A copper complex with 12 nuclei, in a field

An electron spin 1/2 has H = 200 Sᶻ + Σ A S·I (model values, MHz) with 1 × ⁶³Cu (I = 3/2, A = 40), 8 × ¹⁴N (I = 1, A = 10), 1 × ¹⁴N (I = 1, A = −1) and 2 × ³⁵Cl (I = 3/2, A = −4). Bound the lowest energy E at M = Sᶻ + Σ Iᶻ = −8, 0 and 7.

Bounds are rounded outwards (lower ones down, upper ones up), and the pieces' minima and the coefficients in Hψ/ψ are rounded down. Gains and percentages come from the printed bounds.

A star of bonds has no sign problem, so by Perron–Frobenius each group's total spin K is maximal in the lowest state, K = (3/2, 8, 1, 3). Give each a piece A S·K + βSᶻ − μm, with m = Sᶻ + Kᶻ. These sum to H − μM if Σβ = 200 + 3μ, and then E ≥ μM + the sum of their minima. Their lower Breit–Rabi levels are −A/4 − μm − ½√(A²(K+½)² + 2Aβm + β²), or AK/2 ± β/2 − μm in the stretched states m = ±(K+½). With μ = 0, β = (160, 40, 0, 0) gives E ≥ −115.831 − 63.379 − 0.500 − 6.000 = −185.71 at every M.

Barta's bound is E ≥ min Hψ/ψ for any ψ > 0, with the off-diagonal elements made negative. View a group as 2K qubits with n up, and take ψ = Π zⁿ. To the diagonal energy, flip-flops add −Σ|A|z(2K − n)/2 with the electron up, and −Σ|A|n/(2z) with it down.

M = −8. The basis state Sᶻ = −1/2, Kᶻ = (3/2, −5, −1, −3) gives E ≤ −(200 + 40×3/2 − 10×5 + 1×1 + 4×3)/2 = −111.5. With μ = −6.2 the minima are:
  A = 40, β = 57.4, at m = 1: −10 + 6.2 − ½√(80² + 4592 + 57.4²) ≥ −63.564
  A = 10, β = 146, at m = −11/2: −2.5 − 34.1 − ½√(85² − 16060 + 146²) ≥ −92.460
  A = −1, β = −7, at m = −3/2 (stretched): −0.5 + 3.5 − 9.3 ≥ −6.300
  A = −4, β = −15, at m = −7/2 (stretched): −6 + 7.5 − 21.7 ≥ −20.200
So E ≥ −63.564 − 92.460 − 6.300 − 20.200 + 49.6 = −132.924. With z = (1.96, 0.85, 0.0439, 0.155), Hψ/ψ is at least:
  electron up, Σn = 5: −151.004 + 59.2n₁ + 9.25n₂ − 0.479n₃ − 1.69n₄, least at (0, 0, 0, 5): −159.454
  electron down, Σn = 6: −36.5 − 30.205n₁ − 10.883n₂ − 10.89n₃ − 10.904n₄, least at (3, 0, 0, 3): −159.827
So E ≥ −159.827 by Barta. Diagonalizing 96 states certifies [−124.598, −124.597], with ⟨Kᶻ⟩ ≈ (1.22, −4.81, −1.00, −2.98).

M = 0. The basis state Sᶻ = −1/2, Kᶻ = (3/2, 3, −1, −3) gives E ≤ −(200 + 40×3/2 + 10×3 + 1×1 + 4×3)/2 = −151.5. With μ = −3.5 the minima are:
  A = 40, β = 87.5, at m = 1: −10 + 3.5 − ½√(80² + 7000 + 87.5²) ≥ −79.054
  A = 10, β = 117, at m = 7/2: −2.5 + 12.25 − ½√(85² + 8190 + 117²) ≥ −75.550
  A = −1, β = −4, at m = −3/2 (stretched): −0.5 + 2 − 5.25 ≥ −3.750
  A = −4, β = −11, at m = −7/2 (stretched): −6 + 5.5 − 12.25 ≥ −12.750
So E ≥ −79.054 − 75.550 − 3.750 − 12.750 = −171.104. With z = (2.2, 2.2, 1, 1), Hψ/ψ is at least:
  electron up, Σn = 13: −284.5 + 64n₁ + 16n₂, least at (0, 5, 2, 6): −204.5
  electron down, Σn = 14: −36.5 − 29.091n₁ − 7.273n₂, least at (3, 11, 0, 0): −203.776
So E ≥ −204.5 by Barta. Diagonalizing 168 states certifies [−162.520, −162.519], with ⟨Kᶻ⟩ ≈ (1.37, 3.07, −1.00, −2.98).

M = 7. The basis state Sᶻ = −1/2, Kᶻ = (3/2, 8, 1, −3) gives E ≤ −(200 + 40×3/2 + 10×8 − 1×1 + 4×3)/2 = −175.5. With μ = 0.5 the minima are:
  A = 40, β = 155, at m = 1: −10 − 0.5 − ½√(80² + 12400 + 155²) ≥ −113.972
  A = 10, β = 36.5, at m = 15/2: −2.5 − 3.75 − ½√(85² + 5475 + 36.5²) ≥ −65.479
  A = −1, β = 5, at m = 1/2: 0.25 − 0.25 − ½√(1.5² − 5 + 5²) ≥ −2.359
  A = −4, β = 5, at m = −7/2 (stretched): −6 − 2.5 + 1.75 ≥ −6.750
So E ≥ −113.972 − 65.479 − 2.359 − 6.750 + 3.5 = −185.06. With z = (2.9, 5.9, 70, 1.3), Hψ/ψ is at least:
  electron up, Σn = 20: −695.1 + 78n₁ + 34.5n₂ + 34.5n₃ + 0.6n₄, least at (0, 14, 0, 6): −208.5
  electron down, Σn = 21: −36.5 − 26.897n₁ − 5.848n₂ + 0.492n₃ + 0.461n₄, least at (3, 16, 0, 2): −209.837
So E ≥ −209.837 by Barta. Diagonalizing 119 states certifies [−180.2485, −180.2484], with ⟨Kᶻ⟩ ≈ (1.49, 7.99, 1.00, −3.00).

Each bound's distance from the upper end of E's enclosure, relative to that end's gain below the basis state. The last two bounds optimize a log ψ that is quadratic in the n's:
M | gain | pieces | Barta | quadratic, lower | quadratic, upper
−8 | 13.097 | 64% | 269% | −127.35 (21%) | −124.501 (0.73%)
0 | 11.019 | 78% | 381% | −164.58 (19%) | −162.492 (0.25%)
7 | 4.7484 | 101% | 623% | −180.83 (12%) | −180.2483 (<0.01%)